He⁺ in a hard sphere with a field gradient and a transverse electric field

In atomic units and without spin, H = ½p² − 2/r − 0.1(2z² − x² − y²) + 0.1x in the continuum ball r < 3, with ψ = 0 at its wall. Enclose E, the lowest level with odd parity in y and odd parity in z. Levels are counted within that sector.

Bounds are rounded outwards (lower ones and floors down, upper ones up). Gaps come from the printed numbers.

Split off U = −0.1(2z² − x² − y²) + 0.1x, which is at least −1.8 − 0.3 = −2.1 in the ball. The rest separates, and local energies bound its first levels:
level | orbital (m) | at least | with U = −2.1
1 | 3d (1) | 0.721 | −1.379
2 | 4f (2) | 1.686 | −0.414
3 | 5g (1) | 2.750 | 0.650
4 | 5g (3) | 2.750 | 0.650
5 | 4d (1) | 3.208 | 1.108
6 | 6h (2) | 3.931 | 1.831

Try f = r²(3 − r)Y(2, 1), where Y(ℓ, m) are normalized spherical harmonics with Condon–Shortley signs, taken real and going as sin mφ.
  (2z² − x² − y²)Y(2, 1) = r²[(2/7)Y(2, 1) + (2√6/7)Y(4, 1)], and ⟨r²⟩ = 252/55.
  xY(2, 1) = r[−(√7/7)Y(3, 2)], and ⟨r⟩ = 21/10.
With ⟨½p²⟩ = 2 and ⟨1/r⟩ = 1/2, E ≤ 2 − 1 − 36/275 ≤ 0.870, and the variance is 1.960. Temple's bound E ≥ ⟨H⟩ − variance/(ρ − ⟨H⟩) needs a floor ρ under level 2 but above ⟨H⟩, and −0.414 is too low.

To raise it, replace U by sU − 2.1(1 − s), so that every level rises with s. A floor ρ for one level then stays valid at larger s. There, each negative root of (H − ρ)v = μ(H − ρ)²v in a basis gives a floor ρ + 1/μ for one of the levels below (Lehmann). With 308 polynomials, and each s chosen beforehand from their Ritz values:
s | floor used | new floors, from level 1 | seconds, given the matrices
0.3 | 1.831 for level 6 | −0.784, 0.212, 1.211, 1.302, 1.714 | 0.03
0.45 | 1.714 for level 5 | −0.489, 0.523, 1.487, 1.626 | 0.03
0.5 | 1.626 for level 4 | −0.391, 0.627, 1.578 | 0.03
0.95 | 1.578 for level 3 | 0.478, 1.547 | 0.03
With ρ = 1.547 as the floor for level 2, the single function f gives about 0.8691 − 1.960/0.6779, so E ≥ −2.1. Three orthogonal functions, each normalized, do better:
function | row of H | row of H² | coefficient
r²(3 − r)Y(2, 1) | 0.8691, 0.9176, −0.3414 | 2.71582, 9.14070, −1.63745 | 30
r²(3 − r)(r − 21/10)Y(2, 1) | 0.9176, 4.0162, −0.2118 | 9.14070, 38.20175, −2.58855 | −7
r⁴(3 − r)Y(4, 1) | −0.3414, −0.2118, 3.2169 | −1.63745, −2.58855, 21.54282 | 1
That mixture has ⟨H⟩ ≈ 579.2899/950 ≈ 0.6098, ⟨H²⟩ ≈ 436.56527/950 ≈ 0.45954 and variance 0.0877, so 0.516 ≤ E ≤ 0.610.

Lehmann's lower bound is Temple's for the best mixture. Here it and Ritz's upper bound use polynomials in r, x, y and z that vanish at the wall, and Δ ≈ 1.08 is the distance to level 2.
degree | functions | Lehmann from 1.547 | Ritz | gap/Δ | seconds, given the matrices
3 | 1 | −2.1 | 0.9 | 2.8 | 0.003
4 | 3 | 0.50 | 0.62 | 0.11 | 0.003
5 | 7 | 0.538 | 0.586 | 0.044 | 0.003
6 | 13 | 0.5698 | 0.5742 | 0.0041 | 0.003
7 | 22 | 0.5718 | 0.5736 | 0.0017 | 0.003
9 | 50 | 0.573391 | 0.573410 | 1.8e-5 | 0.004
11 | 95 | 0.573408304 | 0.573408376 | 6.7e-8 | 0.008
The first floor, −0.414, is below E itself.

The best function has ⟨2z² − x² − y²⟩ ≈ 1.87 (f has 1.31) and ⟨x⟩ ≈ −0.0856 (f has 0), and its largest weights are 0.9758 on Y(2, 1), 0.0201 on Y(4, 1), 0.0039 on Y(3, 2), 1.3e-4 on Y(6, 1) and 6.9e-5 on Y(5, 2) (uncertified).

Scaling the applied fields:
factor | steps in s | level 2's floor before | after | lower | upper
0.1 | 1 | 1.476 | 1.685 | 0.71067 | 0.71068
0.3 | 1 | 1.056 | 1.682 | 0.68664 | 0.68665
0.7 | 4 | 0.216 | 1.668 | 0.62766 | 0.62767
1 | 4 | −0.414 | 1.547 | 0.57340 | 0.57341
1.3 | 7 | −1.044 | 1.622 | 0.51006 | 0.51007